The ground-state spin of Cr₁₀ as a pentagonal prism

All 10 sites are Cr³⁺ (s = 3/2). H = Σ J Sᵢ·Sⱼ over 15 bonds (model values, cm⁻¹):
J = 6 on 1–2, 1–5, 1–6, 2–3, 2–7, 3–4, 3–8, 4–5, 4–9, 5–10, 6–7, 6–10, 7–8, 8–9, 9–10
Without diagonalizing, which total spin from 0 to 15 has the least energy E(S)? M is the total Sᶻ.

Bounds are rounded outwards (lower ones down, upper ones up) unless marked “about”. Differences and the percentage come from the printed bounds.

Lieb–Mattis fails on the loop 1–2–3–4–5–1, with its 5 antiferromagnetic bonds. A best collinear state turns 2, 4, 5, 6, 8 down and frustrates 4–5, 9–10, for an energy −202.5 + 2×27 = −148.5 and |M| = 0.

S(A) sums the spins on the sites A, and a ⊗ b → c gives the sizes of two spins and of their sum. In a coupled state Sᵢ acts as gᵢS(A) (projection theorem), with g = 1 at first. Joining A to B adds the energy K times the product S(A)·S(B), where K = Σ J gᵢgⱼ over the bonds between them:
  Align S(1,7) to 3: g = 1/2.
  Align S(2,8) to 3: g = 1/2.
  Align S(4,10) to 3: g = 1/2.
  Align S(5,6) to 3: g = 1/2.
  S(4,10) with S₉, 3 ⊗ 3/2 → 3/2: product (3.75 − 12 − 3.75)/2 = −6, K = 2×6×(1/2) = 6, energy −36; g scales by (12 − 6)/3.75 = 8/5 and −3/5.
  S(2,8) with S₃, 3 ⊗ 3/2 → 3/2: product (3.75 − 12 − 3.75)/2 = −6, K = 2×6×(1/2) = 6, energy −36; g scales by (12 − 6)/3.75 = 8/5 and −3/5.
  S(1,7) with S(2,3,8), 3 ⊗ 3/2 → 3/2: product (3.75 − 12 − 3.75)/2 = −6, K = 3×6×(1/2)×(4/5) = 7.2, energy −43.2; g scales by (12 − 6)/3.75 = 8/5 and −3/5.
  S(1,2,3,7,8) with S(4,9,10), 3/2 ⊗ 3/2 → 3: product (12 − 3.75 − 3.75)/2 = 2.25, K = 6×(9/25)×(4/5) + 6×(−3/5)×(−12/25) = 3.456, energy 7.776; g scales by 1/2 and 1/2.
  S(1,2,3,4,7,8,9,10) with S(5,6), 3 ⊗ 3 → 0: product (0 − 12 − 12)/2 = −12, K = 6×6×(2/5)×(1/2) = 7.2, energy −86.4.
So min E ≤ −2×36 − 43.2 + 7.776 − 86.4 = −193.824, with S = 0. A matrix-product state certifies E(0) ≤ −218.14. Any sector with a lower bound above that is out.

Split H − 18M into solvable pieces, whose minima add up to a lower bound. M′ is a piece's own M:
  3 S₁·S₂ − 3M′ is least at 3/2 ⊗ 3/2 → 0: 3×(−3.75) − 3×0 = −11.25; likewise S₁·S₅, S₂·S₃, S₃·S₄, S₄·S₅, S₆·S₇, S₆·S₁₀, S₇·S₈, S₈·S₉ and S₉·S₁₀
  3 S(1,7)·S(2,6) − 6M′ is least at 3 ⊗ 3 → 1: 3×(−11) − 6×1 = −39; likewise S(1,10)·S(5,6), S(2,8)·S(3,7), S(3,9)·S(4,8) and S(4,10)·S(5,9)
Bonds in several pieces get their full J: 2×3 = 6 on 1–2, 1–6 (and bonds equivalent by symmetry). The pieces' fields total 2×6 + 2×3 = 18 on every site. The sum is −10×11.25 − 5×39 = −307.5, so at M = S, E(S) ≥ −307.5 + 18S. That reaches −218.14 at S ≈ 4.96, and excludes S ≥ 5.

A moment bound minimizes ⟨H⟩ requiring only ⟨O†O⟩ ≥ 0 for spin polynomials O of a given degree (at degree 3, scalars and vectors on connected sites), and that S² acts as S(S+1) in the moments used. Optimality adds two facts about a sector's lowest state: ⟨[H, Sᵢ·Sⱼ×Sₖ]⟩ = 0, and ⟨[O, [H, O]]⟩ ≥ 0 for O = Σ c Sᵢ·Sⱼ. Certified bounds on E(S) (costs are for S = 0), with a dash where one wasn't run:
S | multiplets | degree 1 (5 moments, <0.1 s) ≥ | degree 2 (76, <0.1 s) ≥ | + optimality (76, 0.1 s) ≥ | + degree 3 (375, 0.6 s) ≥ | trial ≤
0 | 4269 | −294.53 | −222.10 | −220.75 | −218.44 | −218.14
1 | 11,925 | −291.16 | −218.74 | −217.30 | −215.12 | −213.17
2 | 17,225 | −284.42 | −211.88 | – | – | –
3 | 19,425 | −274.31 | −201.48 | – | – | –
4 | 18,657 | −260.83 | −187.51 | – | – | –
5 | 15,753 | −243.97 | −169.89 | – | – | –
The spins not listed are already excluded.

Degree 1 removes none; degree 2 removes S = 2, 3 and 4; optimality removes S = 1. E(0) is enclosed to 0.3 cm⁻¹ (0.14% of 218.14). So the ground state has S = 0, as the collinear state suggests. The lowest level of another spin lies between −215.12 + 218.14 = 3.02 and −213.17 + 218.44 = 5.27 cm⁻¹ higher. In H − hM, no higher spin crosses before h = 3.02 cm⁻¹, about 3.2 T at g = 2 (0.9337 cm⁻¹ per tesla).

Uncertified, symmetrized ⟨Sᵢ·Sⱼ⟩ at S = 0 in the last relaxation (trial state in brackets), for one bond of each symmetry class: −2.23 (−2.22) on 1–2, −2.83 (−2.83) on 1–6.